Local energies of the XYZ chain in a field

Each site n ∈ ℤ has a spin ½, with Pauli matrices Xₙ, Yₙ, Zₙ, and

H = Σₙ [ZₙZₙ₊₁ + 0.5 YₙYₙ₊₁ − 1.5 XₙXₙ₊₁ − Xₙ].

Bound the ground-state energy per site, e, by Barta's inequality with Jastrow functions.

Bounds are rounded outwards (lower ones down, upper ones and ⟨H⟩ up), but a fraction's decimal after ≈ is rounded to the nearest. Gaps come from the printed bounds.

No off-diagonal element in the z basis is positive. The ground state is then nonnegative, so for any ψ > 0, e is an average of the local energy Hψ/ψ per site over configurations, and at least its minimum.

For ψ = 1 the local energy is −2 on the repeated pattern ↑, −3 on ↑↓, −8/3 on ↑↑↓ and −2.5 on ↑↑↑↓, and a search of all patterns finds nothing lower than −3.

For ψ = Πₙ u^((1/2) ZₙZₙ₊₁), lowering Zₙ and lowering Zₙ₊₁ multiplies ψ by u^(−Zₙ₋₁ − Zₙ₊₂); lowering Zₙ and raising Zₙ₊₁, by u^(−Zₙ₋₁ + Zₙ₊₂); lowering Zₙ, by u^(−Zₙ₋₁ − Zₙ₊₁) (with the values before the move).

pattern | local energy | at u = 10/11
↑ | 1 − 3u⁻² | −2.6300
↑↓ | −1 − 2u² | −2.6529
↑↑↓ | −5/3 − u² | −2.4931
↑↑↑↓ | −2 − 0.25(u⁻² + u²) | −2.5091

Each piece of the local energy depends on at most four consecutive spins, so a configuration is a path through overlapping words, and the lowest is a cycle. The table shows a few, including the lowest from a search of them all, the pattern ↑↓, so e ≥ −321/121 ≈ −2.6529.

A matrix-product state of bond dimension 8 gives e ≤ −2.526389. Each row below optimizes one factor for every product of z components of its type and of even degree. The factors printed above were simplified, so a row of the same type can do better. A gap is the distance to −2.526389 as a fraction of |e| ≈ 2.526389.

products | factors | e ≥ | gap | some lowest patterns | ⟨H⟩ in ψ | time
pairs, distance ≤ 1 | 1 | −2.646 | 4.7% | ↑, ↑↓ | −2.52543 | 0.01 s
pairs, distance ≤ 2 | 2 | −2.546 | 0.78% | ↑↓, ↑↑↓↓, ↑↑↑↑↓↓↓↓ | −2.52633 | 0.01 s
pairs, distance ≤ 3 | 3 | −2.544 | 0.70% | ↑, ↑↓, ↑↑↓↓ | −2.52634 | 0.01 s
pairs, distance ≤ 4 | 4 | −2.5349 | 0.34% | ↑, ↑↓, ↑↑↓↓ | −2.52636 | 0.02 s
pairs, distance ≤ 5 | 5 | −2.5344 | 0.32% | ↑, ↑↓, ↑↑↓↓ | −2.52636 | 0.03 s
pairs, distance ≤ 6 | 6 | −2.5338 | 0.29% | ↑, ↑↓, ↑↑↓↓ | not computed | 0.1 s
degree ≤ 4, distance ≤ 5 | 15 | −2.52701 | 0.025% | ↑↓, ↑↑↓↓, ↑↑↑↓↓ | −2.52638 | 0.1 s
degree ≤ 4, distance ≤ 6 | 26 | −2.52677 | 0.015% | ↑↓, ↑↑↓↓, ↑↑↑↓↓↓ | not computed | 0.9 s

So local energies and that state give −2.52677 ≤ e ≤ −2.526389. The lower bound comes from the optimized factors of the row “degree ≤ 4, distance ≤ 6”, by a separate certificate that is not printed. For comparison, locally translation-invariant density matrices on six spins give e ≥ −2.526479 (0.1 s), a gap of 0.000090, which is 4.2 times narrower than the 0.000381 of local energies. Altogether, with those density matrices, −2.526479 ≤ e ≤ −2.526389.